Ground-state phase diagram of the hard-core lattice gas on the rectangular lattice

The infinite rectangular lattice consists of the integer points (x, y), with metric R² = x² + 2y². Each site has an occupation n = 0 or 1, and H = Σ V nᵢnⱼ − Σ μ nᵢ, counting each pair once, with couplings labelled by symmetry class. No two particles may form a pair of class 1, 2, 3 or 4.

class | R² | example | pairs per site
1 | 1 | (0,0) to (1,0) | 1
2 | 2 | (0,0) to (0,1) | 1
3 | 3 | (0,0) to (1,1) | 2
4 | 4 | (0,0) to (2,0) | 1
5 | 6 | (0,0) to (2,1) | 2
7 | 9 | (0,0) to (1,2) | 2
7′ | 9 | (0,0) to (3,0) | 1

Bound the ground-state energy per site, E₀, for all real V₅, V₇, V₇′ and μ.

With spatial averages θ = ⟨n⟩ and P = ⟨nᵢnⱼ⟩, the energy per site is E = −μθ + 2V₅P₅ + 2V₇P₇ + V₇′P₇′. An inequality that holds in every state of a small cluster can be averaged over all the cluster's symmetry images. That makes it a linear constraint on these moments in any configuration, periodic or not. Below, a, b, c, … are the values on a cluster's sites, in order, and brackets give the classes of their pairs.

On the right triangle a (0,0), b (3,0), c (1,1) [ac excluded; bc in class 5; ab in 7′], the integer N = a−b+c has ⟨N⟩ = θ and ⟨N²⟩ = 3θ − 2P₅ − 2P₇′, so N(N−1) ≥ 0 gives L₁ = θ − P₅ − P₇′ ≥ 0.
On the triangle a (0,0), b (2,0), c (1,2) [ab excluded; ac, bc in 7], (a+b−c)(a+b−c−1) ≥ 0 gives L₂ = θ − 2P₇ ≥ 0.
On a (−1,0), b (0,0), c (1,0), d (0,2) [ab, ac, bc excluded; bd in a further class 6, with R² = 8; ad, cd in 7], N = a+b+c−d has ⟨N⟩ = 2θ and ⟨N²⟩ = 4θ − 4P₇ − 2P₆, so N(N−1) ≥ 0 gives θ − 2P₇ − P₆ ≥ 0. On a (0,−1), b (−2,0), c (1,0), d (0,1) [ac, cd excluded; ab, bd in 5; ad in 6; bc in 7′], N = a−b+c+d has ⟨N⟩ = 2θ and ⟨N²⟩ = 4θ − 4P₅ − 2P₇′ + 2P₆, so N(N−1) ≥ 0 gives θ − 2P₅ − P₇′ + P₆ ≥ 0. Adding these two cancels P₆ and leaves L₃ = 2θ − 2P₅ − 2P₇ − P₇′ ≥ 0.
On a (0,0), b (1,0), c (2,0), d (0,1), e (1,1), f (2,1) [ab, ac, ad, ae, bc, bd, be, bf, ce, cf, de, df, ef excluded; af, cd in 5], N = a+b+c+d+e+f has ⟨N⟩ = 6θ and ⟨N²⟩ = 6θ + 4P₅, so (N−1)(N−2) ≥ 0 gives L₄ = 1 − 6θ + 2P₅ ≥ 0.
On a (0,0), b (1,0), c (2,0), d (−1,1), e (0,1), f (1,1), g (2,1), k (0,2), l (1,2), add these lines, whose means follow the arrows:
  l − (a + b + d + e + f + g + k) → −6θ
  ag + bd + dl + gk → 4P₅
  bk − al − 2cl → −2P₇
  dg → P₇′
  ak − bl → 0, in class 6
Over 26 allowed states the least sum is −1, so L₅ = 1 − 6θ + 4P₅ − 2P₇ + P₇′ ≥ 0.

These, with the obvious P₅ ≥ 0, P₇ ≥ 0 and P₇′ ≥ 0, enclose a polytope with 7 vertices. As E is linear, its least value at a vertex bounds E₀ from below.

vertex | k with Lₖ = 0 | θ | P₅ | P₇ | P₇′ | E
I | 1, 2, 3 | 0 | 0 | 0 | 0 | 0
II | 1, 3, 4 | 1/4 | 1/4 | 0 | 0 | (2V₅ − μ)/4
III | 2, 3, 4, 5 | 1/5 | 1/10 | 1/10 | 0 | (V₅ + V₇ − μ)/5
IV | 1, 2, 3, 4, 5 | 1/6 | 0 | 1/12 | 1/6 | (V₇ + V₇′ − μ)/6
V | 1, 4 | 1/6 | 0 | 0 | 1/6 | (V₇′ − μ)/6
VI | 4, 5 | 1/6 | 0 | 0 | 0 | −μ/6
VII | 2, 5 | 1/7 | 0 | 1/14 | 0 | (V₇ − μ)/7

Periodic structures realize these:
I: the empty lattice.
II: particles only where x + 2y ≡ 0 mod 4 (4-site cell).
III: particles only where 2x − y ≡ 0 mod 5 (5-site cell).
IV: particles only where 2x − y ≡ 0 mod 6 (6-site cell).
V: particles only where 2x + 3y ≡ 0 mod 6 (6-site cell).
VI: particles only where x + 3y ≡ 0 mod 6 (6-site cell).
VII: particles only where 2x − y ≡ 0 mod 7 (7-site cell).

As all 7 are realized, the bound is always exact. A realized vertex is a ground state wherever no adjacent vertex (in brackets) is lower, for example:
V: μ ≥ V₇′ (I), 6V₅ ≥ 2V₇′ + μ (II), V₇ ≥ 0 (IV), V₇′ ≤ 0 (VI).
VI: μ ≥ 0 (I), 6V₅ ≥ μ (II), 6V₅ + 6V₇ ≥ μ (III), V₇ + V₇′ ≥ 0 (IV), V₇′ ≥ 0 (V), 6V₇ + μ ≥ 0 (VII).
VII: μ ≥ V₇ (I), 7V₅ + 2V₇ ≥ 2μ (III), V₇ + 7V₇′ ≥ μ (IV), 6V₇ + μ ≤ 0 (VI).

The last table starts from the box in which each moment has its own range, and admits the Lₖ by cluster size. It counts the region's vertices and those that a structure realizes. The searches whose results were kept took 0.1 s, with candidate clusters and inequalities already listed.

inequalities | vertices | realized | relative volume
none | 16 | 1 | 16300
up to 3 sites | 7 | 1 | 1020
up to 4 sites | 7 | 1 | 849
up to 6 sites | 7 | 6 | 1.02
up to 9 sites | 7 | 7 | 1.00